Lowest level of a polyomino of 18 squares with free and repulsive walls

· A B C D ·
· E F G H I
· J K L M ·
N O P Q R ·

In the union of these 18 unit squares, a particle has the energy ∫|∇ψ|² + ∮αψ², so that ∂ψ/∂n + αψ = 0 on the boundary. Here α = 2 along the top of ABCD and the right of D; and α = 0 (free, or Neumann) on every other wall. Bound the lowest eigenvalue λ, in the continuum. How does λ respond to a change of one wall?

Bounds are rounded outwards (lower ones down, upper ones up). Gaps come from the printed bounds.

A constant ψ gives λ ≤ (2×5)/18 = 5/9. Along a straight run of squares, the energy per unit probability is at least the lowest level of an interval with the same length and end coefficients.

direction | runs | length | α at the ends | level ≥
along x | ABCD | 4 | 0, 2 | 0.1221
along x | EFGHI, NOPQR | 5 | 0, 0 | 0
along x | JKLM | 4 | 0, 0 | 0
along y | AEJO, BFKP, CGLQ, DHMR | 4 | 0, 2 | 0.1221
along y | I, N | 1 | 0, 0 | 0

No square's two runs are cheaper than I's, so slicing gives only λ ≥ 0.

From above, try a piecewise bilinear ψ with these corner values:

 ·  3  3  2  2  0  ·
 ·  8  8  7  6  5  8
 · 12 12 11 10  9  7
18 16 15 14 13 13  ·
18 17 16 15 14 14  ·

Summed over A to R, ∫|∇ψ|² = (150 + 156 + 124 + 136 + 96 + 102 + 102 + 102 + 40 + 76 + 60 + 60 + 76 + 16 + 12 + 12 + 12 + 6)/6 = 223 and ∫ψ² = (1164 + 978 + 712 + 448 + 3648 + 3300 + 2652 + 2076 + 1906 + 6844 + 6114 + 5214 + 4594 + 10720 + 9222 + 8106 + 7062 + 6564)/36 = 2259. The integral of ψ² is 29 where α = 2. So λ ≤ 281/2259 ≤ 0.1244.

Hersch's method gives each shared edge its own number p, and adds p∫ψ² over that edge to the energy on one side and −p∫ψ² on the other, which changes nothing in total. Each square then separates into intervals with these Robin coefficients at their ends (α at walls), and λ is at least the lowest square's level. The table gives each interval's two coefficients and its ground state, with rounded constants and coordinates measured within the square, and adds up the exact levels, each rounded down.

square | x ends: ground state | y ends: ground state | level ≥
A | (0, 0.023): cos(0.151x) | (−0.622, 2): sin(0.303(1−y) + 0.15) | 0.0228 + 0.0916 = 0.1144
B | (−0.023, 0.054): cos(0.172x + 0.13) | (−0.626, 2): sin(0.289(1−y) + 0.14) | 0.0294 + 0.0835 = 0.1129
C | (−0.054, 0.12): cos(0.241x + 0.22) | (−0.64, 2): sin(0.234(1−y) + 0.12) | 0.0582 + 0.0549 = 0.1131
D | (−0.12, 2): sin(0.990(1−x) + 0.46) | (−1.043, 2): sinh(0.931(1−y) + 0.50) | 0.9809 − 0.8672 = 0.1137
E | (0, 0.027): cos(0.164x) | (−0.325, 0.622): sin(0.294(1−y) + 0.44) | 0.0267 + 0.0862 = 0.1129
F | (−0.027, 0.044): cos(0.125x + 0.21) | (−0.319, 0.626): sin(0.312(1−y) + 0.46) | 0.0157 + 0.0972 = 0.1129
G | (−0.044, 0.079): cos(0.177x + 0.24) | (−0.335, 0.64): sin(0.287(1−y) + 0.42) | 0.0311 + 0.0821 = 0.1132
H | (−0.079, −0.118): cosh(0.448x − 0.18) | (−0.319, 1.043): sin(0.560(1−y) + 0.49) | −0.2007 + 0.3138 = 0.1131
I | (0.118, 0): cos(0.337(1−x)) | (0, 0): 1 | 0.1135
J | (0, 0.045): cos(0.211x) | (−0.191, 0.325): cos(0.262y + 0.63) | 0.0443 + 0.0688 = 0.1131
K | (−0.045, 0.04): cosh(0.0825(1−x) + 0.53) | (−0.145, 0.319): cos(0.347y + 0.40) | −0.0069 + 0.1206 = 0.1137
L | (−0.04, 0.014): cosh(0.164(1−x) + 0.086) | (−0.139, 0.335): cos(0.374y + 0.36) | −0.0268 + 0.1401 = 0.1133
M | (−0.014, 0): cosh(0.119(1−x)) | (−0.139, 0.319): cos(0.358y + 0.37) | −0.0141 + 0.1279 = 0.1138
N | (0, 0.118): cos(0.337x) | (0, 0): 1 | 0.1135
O | (−0.118, 0.06): cosh(0.258(1−x) + 0.24) | (0, 0.191): cos(0.424y) | −0.0664 + 0.1794 = 0.1130
P | (−0.06, 0.038): cosh(0.156(1−x) + 0.25) | (0, 0.145): cos(0.372y) | −0.0245 + 0.1382 = 0.1137
Q | (−0.038, 0.019): cosh(0.141(1−x) + 0.14) | (0, 0.139): cos(0.364y) | −0.0199 + 0.1327 = 0.1128
R | (−0.019, 0): cosh(0.138(1−x)) | (0, 0.139): cos(0.364y) | −0.0192 + 0.1327 = 0.1135

Hence λ ≥ 0.1128, set by Q. Subdividing tightens this. Each row below uses the optimal p on its grid for the lower bound, and Rayleigh–Ritz with piecewise biquadratic functions for the upper one. Graded parts grow as 1:3:5:… from both ends.

parts per side | numbers p | functions | lower | upper | gap/upper | time
1 | 26 | 93 | 0.1134 | 0.1188 | 4.5% | 9 ms
2 equal | 124 | 329 | 0.1157 | 0.1181 | 2.0% | 20 ms
4 graded | 536 | 1233 | 0.11700 | 0.11766 | 0.56% | 50 ms
8 graded | 2224 | 4769 | 0.11741 | 0.11759 | 0.15% | 0.2 s
16 graded | 9056 | 18753 | 0.117529 | 0.117574 | 0.038% | 1.0 s

With a single wall changed, the same two methods give these enclosures of λ, for seven of the ten walls.

wall | α | lower | upper
top of ABCD | 2 → 0 | 0.03773 | 0.03781
right of D | 2 → 0 | 0.1054 | 0.1055
left of N | 0 → ∞ | 0.1842 | 0.1844
right of MR | 0 → ∞ | 0.2105 | 0.2110
right of I | 0 → ∞ | 0.1352 | 0.1354
bottom of NOPQR | 0 → ∞ | 0.4843 | 0.4849
top of I | 0 → ∞ | 0.1395 | 0.1399